Kerr modes with pair hopping on an open chain of three sites

The a are boson annihilation operators, with no limit on the numbers n = a†a. Enclose the lowest eigenvalue E₀ of
  (a) H = 6a₁†a₁ − 4a₂†a₂ + 6a₃†a₃ + 3a₁†²a₁² + 5a₂†²a₂² + 3a₃†²a₃² − (8a₁ + 6a₂ + 8a₃ + a₂†²a₁² + a₃†²a₂² + h.c.)
  (b) H = 2a₁†a₁ + 2a₂†a₂ + 2a₃†a₃ + 3a₁†²a₁² + 3a₂†²a₂² + 3a₃†²a₃² − (12a₁ + 2a₂ + 12a₃ + a₂†²a₁² + a₃†²a₂² + h.c.)
  (c) H = 3a₁†²a₁² + 3a₂†²a₂² + 4a₃†²a₃² − (6a₁ + 8a₂ + 8a₃ + a₂†²a₁² + a₃†²a₂² + h.c.)
  (d) H = −2a₁†a₁ + 6a₂†a₂ − 2a₃†a₃ + 6a₁†²a₁² + 5a₂†²a₂² + 6a₃†²a₃² − (12a₁ + 12a₂ + 12a₃ + 2a₂†²a₁² + 2a₃†²a₂² + h.c.)

Bounds are rounded outwards (lower ones down, upper ones up). Percentages come from the rounded numbers as printed.

(a) With |A|² = A†A, put each term that changes the n's into a square:
  (1/2)|2a₁² − a₂²|² = 2a₁†²a₁² + (1/2)a₂†²a₂² − (a₂†²a₁² + h.c.)
  (1/2)|a₂² − 2a₃²|² = (1/2)a₂†²a₂² + 2a₃†²a₃² − (a₃†²a₂² + h.c.)
  8|−1 + a₁|² = 8 + 8a₁†a₁ − (8a₁ + h.c.)
  |−3 + 2a₂|² = 9 + 4a₂†a₂ − (6a₂ + h.c.)
  8|−1 + a₃|² = 8 + 8a₃†a₃ − (8a₃ + h.c.)
Since a†²a² = n(n − 1), what is left is −25 and a function of each whole number n:
  n₁(n₁ − 1) − 2n₁ ≥ −2, at n₁ = 1
  4n₂(n₂ − 1) − 8n₂ ≥ −8, at n₂ = 1
  n₃(n₃ − 1) − 2n₃ ≥ −2, at n₃ = 1
The squares are nonnegative, so adding all this gives E₀ ≥ −37.

For an upper bound, take coherent states with α = (1, 1.2, 1), which replace each a and a† by its α. Then ⟨H⟩ = 6 − 4·1.44 + 6 + 3 + 5·2.0736 + 3 − 16 − 12·1.2 − 16 − 2·1.44 − 2·1.44 = −29.552.

Hence −37 ≤ E₀ ≤ −29.552, a gap of 25% of the trial energy's depth below the vacuum (at 0). Numerically (uncertified) E₀ ≈ −31.5547, so the lower bound has 73% of the slack.

(b) Take
  (1/6)|2a₁² − 3a₂²|² = (2/3)a₁†²a₁² + (3/2)a₂†²a₂² − (a₂†²a₁² + h.c.)
  (1/6)|3a₂² − 2a₃²|² = (3/2)a₂†²a₂² + (2/3)a₃†²a₃² − (a₃†²a₂² + h.c.)
  2|−3 + 2a₁|² = 18 + 8a₁†a₁ − (12a₁ + h.c.)
  2|−1 + a₂|² = 2 + 2a₂†a₂ − (2a₂ + h.c.)
  2|−3 + 2a₃|² = 18 + 8a₃†a₃ − (12a₃ + h.c.)
What is left is −38 and
  (7/3)n₁(n₁ − 1) − 6n₁ ≥ −22/3, at n₁ = 2
  nothing on site 2
  (7/3)n₃(n₃ − 1) − 6n₃ ≥ −22/3, at n₃ = 2
So E₀ ≥ −158/3 ≥ −52.6667.

For an upper bound, take coherent states with α = (1.2, 1, 1.2). Then ⟨H⟩ = 2·1.44 + 2 + 2·1.44 + 3·2.0736 + 3 + 3·2.0736 − 24·1.2 − 4 − 24·1.2 − 2·1.44 − 2·1.44 = −44.1584.

Hence −52.6667 ≤ E₀ ≤ −44.1584, a gap of 19% of the trial energy's depth below the vacuum (at 0). Numerically E₀ ≈ −45.9369, so the lower bound has 79% of the slack.

(c) Take
  (1/20)|5a₁² − 4a₂²|² = (5/4)a₁†²a₁² + (4/5)a₂†²a₂² − (a₂†²a₁² + h.c.)
  (1/20)|4a₂² − 5a₃²|² = (4/5)a₂†²a₂² + (5/4)a₃†²a₃² − (a₃†²a₂² + h.c.)
  |−3 + 2a₁|² = 9 + 4a₁†a₁ − (6a₁ + h.c.)
  (4/3)|−3 + 2a₂|² = 12 + (16/3)a₂†a₂ − (8a₂ + h.c.)
  (2/3)|−4 + 3a₃|² = 32/3 + 6a₃†a₃ − (8a₃ + h.c.)
What is left is −95/3 and
  (7/4)n₁(n₁ − 1) − 4n₁ ≥ −9/2, at n₁ = 2
  (7/5)n₂(n₂ − 1) − (16/3)n₂ ≥ −118/15, at n₂ = 2
  (11/4)n₃(n₃ − 1) − 6n₃ ≥ −13/2, at n₃ = 2
So E₀ ≥ −758/15 ≥ −50.5334.

For an upper bound, take coherent states with α = (1.2, 1.4, 1.2). Then ⟨H⟩ = 3·2.0736 + 3·3.8416 + 4·2.0736 − 12·1.2 − 16·1.4 − 16·1.2 − 2·2.8224 − 2·2.8224 = −41.2496.

Hence −50.5334 ≤ E₀ ≤ −41.2496, a gap of 23% of the trial energy's depth below the vacuum (at 0). Numerically E₀ ≈ −43.0838, so the lower bound has 80% of the slack.

(d) Take
  2|a₁² − a₂²|² = 2a₁†²a₁² + 2a₂†²a₂² − (2a₂†²a₁² + h.c.)
  2|a₂² − a₃²|² = 2a₂†²a₂² + 2a₃†²a₃² − (2a₃†²a₂² + h.c.)
  2|−3 + 2a₁|² = 18 + 8a₁†a₁ − (12a₁ + h.c.)
  2|−3 + 2a₂|² = 18 + 8a₂†a₂ − (12a₂ + h.c.)
  2|−3 + 2a₃|² = 18 + 8a₃†a₃ − (12a₃ + h.c.)
What is left is −54 and
  4n₁(n₁ − 1) − 10n₁ ≥ −12, at n₁ = 2
  n₂(n₂ − 1) − 2n₂ ≥ −2, at n₂ = 1
  4n₃(n₃ − 1) − 10n₃ ≥ −12, at n₃ = 2
So E₀ ≥ −80.

For an upper bound, take coherent states with α = (1.2, 1.2, 1.2). Then ⟨H⟩ = −2·1.44 + 6·1.44 − 2·1.44 + 6·2.0736 + 5·2.0736 + 6·2.0736 − 24·1.2 − 24·1.2 − 24·1.2 − 4·2.0736 − 4·2.0736 = −64.8576.

Hence −80 ≤ E₀ ≤ −64.8576, a gap of 23% of the trial energy's depth below the vacuum (at 0). Numerically E₀ ≈ −67.9012, so the lower bound has 80% of the slack.